19 particles with the Riesz repulsion 1/r⁶ in a periodic 2D cell

19 identical classical particles lie in a periodic cell of area 19, which is a square. They and their images interact by v(r) = 1/r⁶. Enclose e₀, the least value of the energy per particle e.

Bounds, including those on the frustration, are rounded outwards (lower ones down, upper ones up). Gaps come from the printed bounds.

The edges are 4.359, 4.359, and the wave exp(2πik·x) with indices (n₁ n₂) has k² = q/19, where q = n₁² + n₂². Take Ewald's split v = s + w with s = ∫ exp(−τr²) τ² dτ/Γ(3) over τ > π, and let a hat denote the Fourier transform. Then e = b + ½ Σ s(r) + ½ Σ m ŵ(k). The first sum is over a particle's partners and images, averaged over particles, and the second over k ≠ 0, with m = |Σ exp(2πik·x)|²/361. The constant is b = [ŵ(0) − w(0)]/2 = 1.2919. Both sums are nonnegative, so e₀ ≥ 1.291.

A Bravais lattice fits if its reciprocal basis has integer indices with determinant ±19. The best found are:
basis | q | first three r (partners) | ½ Σ s | ½ Σ m ŵ | e, at most
(1 4) (4 −3) | 17, 25 | 0.946 (2), 1.147 (2), 1.17 (2) | 0.825 | 0.241 | 2.358
(3 2) (2 −5) | 13, 29 | 0.827 (2), 1.235 (2), 1.338 (2) | 2.04 | 0.41 | 3.75
(1 3) (6 −1) | 10, 37 | 0.725 (2), 1.395 (2), 1.451 (2) | 5.29 | 0.73 | 7.32
(1 2) (8 −3) | 5, 73 | 0.513 (2), 1.026 (2), 1.539 (2) | 52.4 | 2.3 | 56.0
The best of 304 numerical descents is lower by 0.113. A particle's nearest partners average 0.74 at 0.96–0.97, 1.58 at 0.99–1.02, 0.84 at 1.04–1.05, 0.63 at 1.08–1.09, 0.63 at 1.10–1.11 and 0.42 at 1.14, and its verified energy gives e₀ ≤ 2.245.

Following Delsarte and Yudin, move a function g(x) = Σ g_k cos(2πk·x)/19 from the first sum to the second. Both stay nonnegative if g lies below s summed over images and g_k ≥ −ŵ(k), and the bound rises by [g₀ − g(0)]/2. Linear programs find g, and Taylor bounds on boxes prove the inequality. Gaps are relative to the 0.953 between b and the upper bound. Unused waves have g_k = 0, so their ½ Σ m ŵ is dropped, which is listed for the best trial on the same scale. The relaxed (dual) optimum can give an unused wave an impossible m ≤ −0.002, and the first with k² < 5.5 is named.
q up to | waves | lower bound | gap | dropped | violated | seconds
5 | 20 | 1.453 | 83% | 23% | m(2 2) = −0.71 | 0.1
10 | 36 | 1.730 | 54% | 23% | m(3 2) = −0.28 | 0.2
20 | 68 | 1.988 | 27% | 4.8% | m(5 2) = −0.15 | 0.3
41 | 136 | 2.101 | 15% | under 0.1% | m(6 3) = −0.18 | 0.3
61 | 192 | 2.112 | 14% | under 0.1% | m(8 1) = −0.049 | 0.5
90 | 292 | 2.112 | 14% | under 0.1% | m(9 4) = −0.12 | 0.4
So 2.112 ≤ e₀ ≤ 2.245.

Some waves of the best certificate, with m averaged over those related by symmetry (uncertified; 0 means zero within the solvers' tolerance):
indices | number | q | k | ŵ | ŵ + g_k | m, relaxed | m, trial
(1 0) | 4 | 1 | 0.229 | 5.78 | 9.52 | 0 | 0.0003
(1 1) | 4 | 2 | 0.324 | 4.43 | 7.44 | 0 | 0.00040
(2 0) | 4 | 4 | 0.459 | 2.72 | 4.65 | 0 | 5×10⁻⁵
(2 1) | 8 | 5 | 0.513 | 2.16 | 3.58 | 0 | 0.00066
(2 2) | 4 | 8 | 0.649 | 1.11 | 1.59 | 0 | 2×10⁻⁵
(3 0) | 4 | 9 | 0.688 | 0.893 | 1.24 | 0 | 3×10⁻⁵
(3 1) | 8 | 10 | 0.725 | 0.723 | 0.923 | 0 | 0.0001
(3 2) | 8 | 13 | 0.827 | 0.388 | 0.329 | 0 | 0.0030
(4 0) | 4 | 16 | 0.918 | 0.212 | 0.022 | 0 | 0.0053
(4 1) | 8 | 17 | 0.946 | 0.174 | 0.017 | 0 | 0.037
(3 3) | 4 | 18 | 0.973 | 0.142 | 0 | 0.11 | 0.11
(4 2) | 8 | 20 | 1.026 | 0.0962 | 0 | 0.30 | 0.29
(4 3) | 8 | 25 | 1.147 | 0.0367 | 0 | 0.16 | 0.12
(5 0) | 4 | 25 | 1.147 | 0.0367 | 0 | 0.41 | 0.22
(5 1) | 8 | 26 | 1.170 | 0.0303 | 0 | 0.059 | 0.069
(5 2) | 8 | 29 | 1.235 | 0.0172 | 0.028 | 0 | 0.047
(4 4) | 4 | 32 | 1.298 | 0.00979 | 0.041 | 0 | 0.00089
(6 2) | 8 | 40 | 1.451 | 0.00223 | 0.050 | 0 | 0.066
Over all waves, and from unrounded values, the trial's ½ Σ (ŵ + g_k) m is 46% of the gap, with 10% from (6 2), and its pairs' s − g is the rest.

The infinite triangular crystal has e = 2.071. This cell provably frustrates it, by between 0.041 and 0.18 per particle.